One biased qubit and one mode with longitudinal coupling

With Pauli matrices X, Y, Z and an untruncated oscillator a, in units of a's quantum,
H = 0.5(X + Z) + a†a + Z(a + a†).
Bound the ground energy E from below, by sums of squares and by constraints on the ground state's moments.

Bounds are rounded outwards (lower ones down, upper ones up). Gaps and percentages come from the printed numbers, unless stated otherwise.

H is real. A Ritz state with up to 12 quanta gives E ≤ −1.56110634, which is S ≈ 0.854 below the uncoupled level at −0.707. Dropping the square A†A with A = Z + a leaves −1 + 0.5(X + Z), so E ≥ −1.7072, a gap of 0.17 S.

Any other squares A†A may be dropped too, if what remains acts on the qubit alone. Letting A combine a, a† and qubit operators of the same symmetry gives −1.5788, closing 88% of that gap. Further terms in A, the best pair first, with the runners-up in brackets:
Za and Za†: −1.5625, 99% closed (in their place, the pair with Xa would reach about −1.5717 and that with iYa −1.5788).
Xa and Xa†: −1.56150, 99.7% closed (in their place, the pair with iYa would reach about −1.56150).

Pruned and rounded, such a certificate is H = R + Σ Qᵢⱼvᵢ†vⱼ, with Q positive semidefinite and given by its lower triangle:
v = (X, iY, Z, a, a†),
Q = [0.228; −0.25, 0.303; −0.075, 0.25, 1.025; 0.073, 0.084, 0.952, 0.976; −0.073, 0.084, 0.048, 0, 0.024].
Expanding reproduces H's terms with oscillators, here up to adjoints:
Za: 0.952 + 0.048 = 1
a†a: 0.976 + 0.024 = 1
Xa: 0.073 − 0.073 = 0
iYa: −0.084 + 0.084 = 0
What remains is R = −1.58, so E ≥ −1.58. This short version closes 87% of the first gap.

Allowing every A that is linear in the oscillator is the same as minimizing ⟨H⟩ over moments of degree 2 with all ⟨A†A⟩ ≥ 0, and gives −1.56150. An eigenstate also has ⟨[H, O]⟩ = 0, which that optimum violates. Of the most violated cases, these four gain most, with shares from unrounded bounds:
[H, Xa] = iY − Xa + iYa + 2i(Ya² + Ya†a) has the mean 0.031. Imposed alone, it closes 24% of what is left.
[H, Za²] = −2a − iYa² − 2Za² has the mean −0.016. Imposed alone, it closes 6.8% of what is left.
[H, iYa] = X + Xa − Za − iYa + 2(Xa² + Xa†a) has the mean −0.031. Imposed alone, it closes 6.7% of what is left.
[H, Za] = −1 − iYa − Za has the mean 0.0015. Imposed alone, it closes under 1% of what is left.
A ground state has ⟨O†[H, O]⟩ ≥ 0 as well, since O cannot lower its energy. One case limits the fourth moment:
O = a²: ⟨2Za†²a + 2a†²a²⟩ ≤ 0.

In the table O runs over the products whose commutator fits the degree, and ⟨Oᵢ†[H, Oⱼ]⟩ is a positive matrix.
constraints | moments | lower bound | gap/S | time
degree 2: squares | 13 | −1.56150 | 4.6e-4 | 9 ms
and [H, O] | 13 | −1.56126 | 1.8e-4 | 8 ms
and O†[H, O] | 13 | −1.56126 | 1.8e-4 | 20 ms
degree 4: squares alone | 32 | −1.56150 | 4.6e-4 | 30 ms
and O†[H, O] for O = a² | 32 | −1.561193 | 1.0e-4 | 20 ms
and [H, O] | 32 | −1.561148 | 4.9e-5 | 30 ms
and O†[H, O] | 32 | −1.56110636 | 2.3e-8 | 60 ms
Squares of degree 4 alone gain nothing, as their quartic terms cannot cancel. The solver's residuals are bounded with the ground state's ‖aᵏψ‖ ≤ 1, which follows from taking those powers for O. Maximizing ⟨H⟩ under the last row's constraints gives E ≤ −1.5611058 with no trial state.

With ⟨H⟩ held below the Ritz bound, the sixth row encloses these moments of the equal mixture of ground states:
moment | first row's optimum (uncertified) | proved
⟨X⟩ | −0.245 | [−0.2435, −0.2432]
⟨Z⟩ | −0.956 | [−0.9599, −0.9595]
⟨Za⟩ | −0.944 | [−0.9447, −0.9444]
⟨a²⟩ | 0.944 | [0.9444, 0.9447]
⟨a†a⟩ | 0.927 | [0.9293, 0.9298]